The Hartree–Fock weight in H₂NMg, from energy moments

H₂NMg is planar (yz), with N–Mg in that order along the twofold axis z. It has N–H = 1.02 Å, N–Mg = 1.91 Å and ∠HNMg = 126°. Ĥ is the Coulomb Hamiltonian of 7 electrons (14 more are frozen) in 9 orbitals: 2b₂² 6a₁² 2b₁² 7a₁¹ of Hartree–Fock (ROHF) in cc-pVDZ, and the 5 virtual combinations closest to the ANO-RCC-MB space. Its rounded integrals define a finite-basis problem, not the continuum one. Energies are in mEh, with totals counted from E(ROHF) = −255.218 Eh. The spin-averaged Fock levels are 2b₂ −568 (59% on N), 6a₁ −470 (75% on N), 2b₁ −333 (92% on N), 7a₁ −109 (97% on Mg), 3b₂ 92 (99% on Mg), 3b₁ 124 (92% on Mg), 8a₁ 259 (76% on Mg), 9a₁ 688 (55% on H) and 4b₂ 694 (59% on H). Percentages are uncertified weights of orbitals on sets of like atoms and, below, of vectors in excitations i → a of the ROHF determinant (only the largest are listed).

ψ is the lowest of 1552 ²A₁ states (in C₂v), with energy E₀. Bound w = |⟨Φ|ψ⟩|², for the ROHF determinant Φ, from its Lanczos coefficients a_k (diagonal) and b_k, which encode its energy moments, and a sharp floor under the second level. Bounds are rounded outwards. Widths are taken from the printed bounds; other table entries, intermediate steps and diagnostics use unrounded values.

As exceptions, (V/D)², the share of the variance and the share of the slack come from the printed numbers.

The second ²A₁ level (79% 2b₁ → 3b₁), rounded down, is β = 144. A verified Cholesky factorization of Ĥ − β plus a rank-one term proves that only ψ lies below it (this step needs the whole matrix, and is not timed below). So w is Φ's whole weight below 144. These are the heaviest excitations in ψ, each with the norm V and mean energy D of its part of ĤΦ, and the first-order weight (V/D)² (all uncertified):
excitation | coupling V | energy D | (V/D)² | weight in ψ
2b₁ → 3b₁ | 7 | 252 | 0.00077 | 0.0081
2b₂ 6a₁ → 9a₁ 4b₂ | 127 | 1739 | 0.0053 | 0.0047
2b₂² → 4b₂² | 130 | 1704 | 0.0058 | 0.0046
2b₁² → 3b₁² | 40 | 818 | 0.0024 | 0.0033
6a₁ 2b₁ → 3b₁ 8a₁ | 44 | 914 | 0.0023 | 0.0025

Their V² make up 56% of the variance, b₁² = 256.61². With a₁ = 0, Cantelli's inequality gives w ≥ 144²/(144² + 256.61²) ≈ 0.239. Next, a₂ = 1701.31, so the Ritz values are 850.655 ∓ √(850.655² + 256.61²) = −37.86 and 1739.17. As E₀ is below the first, averaging (Ĥ − 1739.17)² in Φ gives w ≤ (256.61² + 1739.17²)/1777.03² ≈ 0.979 (Gauss). For the other side, the pivots of the Lanczos matrix minus β start from d₁ = −144, with d₂ = 1701.31 − 144 + 256.61²/144 = 2014.6. Closing the chain with a* = β + b₂²/d₂ = 144 + 492.21²/2014.6 = 264.3 makes β an eigenvalue, with the levels −64.1, 144 and 1885.7 (Gauss–Radau) and the lowest eigenvector (1, −0.2497, 0.3744). No spectrum with these moments has less weight below β (Chebyshev–Markov–Stieltjes), so w ≥ 1/(1 + 0.2497² + 0.3744²) ≈ 0.831.

Repeating this for 10 steps (12 ms to find a_k and b_k), the lowest levels also enclose E₀ (Lehmann, Ritz). The last column uses the uncertified w = 0.95742:
k | a_k | b_k | d_k | a* | E₀ ≥ | E₀ ≤ | w ≥ | w ≤ | width/(1 − w)
1 | 0 | 257 | −144 | −313 | −457.3 | 0 | 0.239 | 1 | 18
2 | 1701 | 492 | 2015 | 264 | −64.1 | −37.8 | 0.831 | 0.979 | 3.5
3 | 2016 | 1246 | 1752 | 1030 | −48.4 | −40.5 | 0.920 | 0.975 | 1.3
4 | 2289 | 1148 | 1259 | 1191 | −45.2 | −41.9 | 0.942 | 0.970 | 0.66
5 | 2851 | 1615 | 1660 | 1716 | −44.2 | −42.5 | 0.951 | 0.967 | 0.38
6 | 2782 | 1316 | 1066 | 1769 | −43.87 | −43.06 | 0.9539 | 0.9635 | 0.23
7 | 3426 | 1791 | 1658 | 2079 | −43.73 | −43.30 | 0.9554 | 0.9613 | 0.14
8 | 3498 | 1606 | 1420 | 1960 | −43.67 | −43.44 | 0.9562 | 0.9596 | 0.080
9 | 3270 | 1372 | 1309 | 1582 | −43.632 | −43.532 | 0.9566 | 0.9584 | 0.042
10 | 3321 | 1595 | 1739 | 1607 | −43.611 | −43.561 | 0.95700 | 0.95793 | 0.022

At k = 3, 68% of the slack is in the lower bound, whose spectrum puts 0.059 at 144. The true second level has 0.0077, and the heaviest excited levels have 0.0077 at 144 (79% 2b₁ → 3b₁), 0.0067 at 189 (54% 6a₁ → 7a₁) and 0.00091 at 1607 (16% 2b₂ 6a₁ → 9a₁ 4b₂), uncertified. Lowering β to 50 or −6 would leave w ≥ 0.799 or 0.396. Knowing E₀ = −43.59 would give Eckart's w ≥ 144/187.59 ≈ 0.767, and Gordon's w ≤ 1/(1 + (43.59/256.61)²) ≈ 0.972, and then [0.942, 0.966] at k = 2, [0.9522, 0.9618] at k = 3 and [0.9555, 0.9597] at k = 4.

Varying N–Mg, with new orbitals each time:
N–Mg | b₁ | a₂ | b₂ | β | w ≥ (Cantelli) | w at k = 2 | w later | heaviest excitation
1.70 Å | 259 | 1733 | 489 | 177 | 0.318 | [0.869, 0.980] | [0.9618, 0.9652] at k = 7 | 0.55% 2b₁ → 3b₁
1.91 Å | 257 | 1701 | 492 | 144 | 0.239 | [0.831, 0.979] | [0.9562, 0.9596] at k = 8 | 0.81% 2b₁ → 3b₁
2.20 Å | 253 | 1646 | 501 | 98 | 0.130 | [0.736, 0.978] | [0.9429, 0.9460] at k = 10 | 1.4% 2b₁ → 3b₁
2.60 Å | 246 | 1572 | 516 | 41 | 0.026 | [0.475, 0.978] | [0.9063, 0.9096] at k = 14 | 2.9% 2b₁ → 3b₁
3.10 Å | 237 | 1509 | 531 | −17 | none | [0.041, 0.977] | [0.7862, 0.7902] at k = 20 | 6.9% 2b₁ → 3b₁

So w falls at each step from 1.70 Å to 3.10 Å.